The spectral gap from a supersymmetric partner

(a) On the line let W = −(1/4)e^(−x) + 3 + (1/4)e^x and H₋ = −d²/dx² + W² − W′. Its gap Δ is the slowest relaxation rate of the diffusion dX = −2W(X)dt + √2·dB. Bound Δ.
(b) As in (a), with W = −(1/4)e^(−x) + 3 + (3/2)e^x.

Bounds are rounded outwards (lower ones down, upper ones up). Percentages come from the rounded numbers as printed.

(a) With Q = d/dx + W, H₋ = Q†Q annihilates the normalizable exp(−∫W). QQ† has the same spectrum without that zero, so Δ is the lowest level of H = QQ† = −d²/dx² + V, with V = W² + W′. Put y = e^(−x) > 0, so that y′ = −y and V = y²/16 − 5y/4 + 71/8 + 7/(4y) + 1/(16y²).

As H = H₋ + 2W′ and
  y(2W′ − 1) = y²/2 − y + 1/2 = (1/2)(y − 1)² ≥ 0
the Bakry–Émery bound is Δ ≥ 1.

For real w(x), integrating ‖ψ′ + wψ‖² by parts gives H = A†A + U, with A = d/dx + w and U = V + w′ − w². As A†A ≥ 0, Δ ≥ inf U, and a number lies under U if the difference can be written with no negative term.

With w = ay, U = (1/16 − a²)y² − (a + 5/4)y + 71/8 + 7/(4y) + 1/(16y²), and inf U is largest near a = −0.0493. For w = −y/10,
  w′ = y/10 and w² = y²/100
  U = 21y²/400 − 23y/20 + 71/8 + 7/(4y) + 1/(16y²)
  y²(U − 5/2) = 21y⁴/400 − 23y³/20 + 51y²/8 + 7y/4 + 1/16 = (21/400)y²(y − 230/21)² + 13y²/168 + 7y/4 + 1/16 ≥ 0
so Δ ≥ 5/2 = 2.5.

With w = by + a, U = (1/16 − b²)y² − (2ab + b + 5/4)y + 71/8 − a² + 7/(4y) + 1/(16y²), and inf U is largest near a = 2.05 and b = −0.250. For w = 33/16 − y/4,
  w′ = y/4 and w² = y²/16 − 33y/32 + 1089/256
  U = y/32 + 1183/256 + 7/(4y) + 1/(16y²)
  y²(U − 61/12) = y³/32 − 355y²/768 + 7y/4 + 1/16 = (1/32)y(y − 355/48)² + 2999y/73728 + 1/16 ≥ 0
so Δ ≥ 61/12 > 5.0833.

With w = ky + b + a/y, U = (1/16 − k²)y² − (2bk + k + 5/4)y − 2ak − b² + 71/8 + (−2ab + a + 7/4)/y + (1/16 − a²)/y², and inf U is largest near a = 0.250, b = 2.03 and k = −0.250. For w = −y/4 + 51/25 + 1/(4y),
  w′ = y/4 + 1/(4y) and w² = y²/16 − 51y/50 + 20183/5000 + 51/(50y) + 1/(16y²)
  U = y/50 + 3024/625 + 49/(50y)
  y(U − 3199/625) = y²/50 − 7y/25 + 49/50 = (1/50)(y − 7)² ≥ 0
so Δ ≥ 3199/625 = 5.1184.

No orthogonality is needed for an upper bound on the partner. Take ψ = φ = y^(67/30) e^(−4y/15), so that ψ′/φ = 4y/15 − 67/30. Averaging over the normalized φ², ⟨yⁿ⁺¹⟩/⟨yⁿ⟩ = (15n + 67)/8, so ⟨1/y²⟩ = 16/481, ⟨1/y⟩ = 2/13, ⟨y⟩ = 67/8 and ⟨y²⟩ = 2747/32. Then
  kinetic = ⟨16y²/225 − 268y/225 + 4489/900⟩ = 2747/450 − 4489/450 + 4489/900 = 67/60
  potential = ⟨y²/16 − 5y/4 + 71/8 + 7/(4y) + 1/(16y²)⟩ = 2747/512 − 335/32 + 71/8 + 7/26 + 1/481 = 995627/246272
and Δ ≤ 67/60 + 995627/246272 < 5.1595.

So 5.1184 ≤ Δ ≤ 5.1595, a gap of 0.80% of Δ itself. Numerically (uncertified) Δ ≈ 5.15755. On the same scale the lower bounds 1.0000, 2.5000, 5.0833 and 5.1184 miss it by 81%, 52%, 1.4% and 0.76%, and the upper by 0.038%.

(b) Put y = e^(−x) > 0, so that y′ = −y and V = y²/16 − 5y/4 + 33/4 + 21/(2y) + 9/(4y²).

As H = H₋ + 2W′ and
  y(2W′ − 12/5) = y²/2 − 12y/5 + 3 = (1/2)(y − 12/5)² + 3/25 ≥ 0
the Bakry–Émery bound is Δ ≥ 12/5 = 2.4.

With w = ay, U = (1/16 − a²)y² − (a + 5/4)y + 33/4 + 21/(2y) + 9/(4y²), and inf U is largest near a = −0.0465. For w = −y/20,
  w′ = y/20 and w² = y²/400
  U = 3y²/50 − 6y/5 + 33/4 + 21/(2y) + 9/(4y²)
  y²(U − 13/4) = 3y⁴/50 − 6y³/5 + 5y² + 21y/2 + 9/4 = y(y − 43/4)²(3y/50 + 9/100) + y²/800 + 159y/1600 + 9/4 ≥ 0
so Δ ≥ 13/4 = 3.25.

With w = by + a, U = (1/16 − b²)y² − (2ab + b + 5/4)y + 33/4 − a² + 21/(2y) + 9/(4y²), and inf U is largest near a = 2.27 and b = −0.250. For w = 9/4 − y/4,
  w′ = y/4 and w² = y²/16 − 9y/8 + 81/16
  U = y/8 + 51/16 + 21/(2y) + 9/(4y²)
  y²(U − 11/2) = y³/8 − 37y²/16 + 21y/2 + 9/4 = (y − 28/3)²(y/8 + 1/48) + 47/108 ≥ 0
so Δ ≥ 11/2 = 5.5.

With w = ky + b + a/y, U = (1/16 − k²)y² − (2bk + k + 5/4)y − 2ak − b² + 33/4 + (−2ab + a + 21/2)/y + (9/4 − a²)/y², and inf U is largest near a = 1.50, b = 2.13 and k = −0.250. For w = −y/4 + 13/6 + 3/(2y),
  w′ = y/4 + 3/(2y) and w² = y²/16 − 13y/12 + 71/18 + 13/(2y) + 9/(4y²)
  U = y/12 + 155/36 + 11/(2y)
  y(U − 509/90) = y²/12 − 27y/20 + 11/2 = (1/12)(y − 81/10)² + 13/400 ≥ 0
so Δ ≥ 509/90 > 5.655.

Take ψ = φ = y^(14/5) e^(−3y/10), so that ψ′/φ = 3y/10 − 14/5. Averaging over the normalized φ², ⟨yⁿ⁺¹⟩/⟨yⁿ⟩ = (5n + 28)/3, so ⟨1/y²⟩ = 1/46, ⟨1/y⟩ = 3/23, ⟨y⟩ = 28/3 and ⟨y²⟩ = 308/3. Then
  kinetic = ⟨9y²/100 − 42y/25 + 196/25⟩ = 231/25 − 392/25 + 196/25 = 7/5
  potential = ⟨y²/16 − 5y/4 + 33/4 + 21/(2y) + 9/(4y²)⟩ = 77/12 − 35/3 + 33/4 + 63/46 + 9/184 = 813/184
and Δ ≤ 7/5 + 813/184 = 5353/920 < 5.819.

So 5.655 ≤ Δ ≤ 5.819, a gap of 2.8% of Δ itself. Numerically (uncertified) Δ ≈ 5.8049. On the same scale the lower bounds 2.400, 3.250, 5.500 and 5.655 miss it by 59%, 44%, 5.3% and 2.6%, and the upper by 0.24%.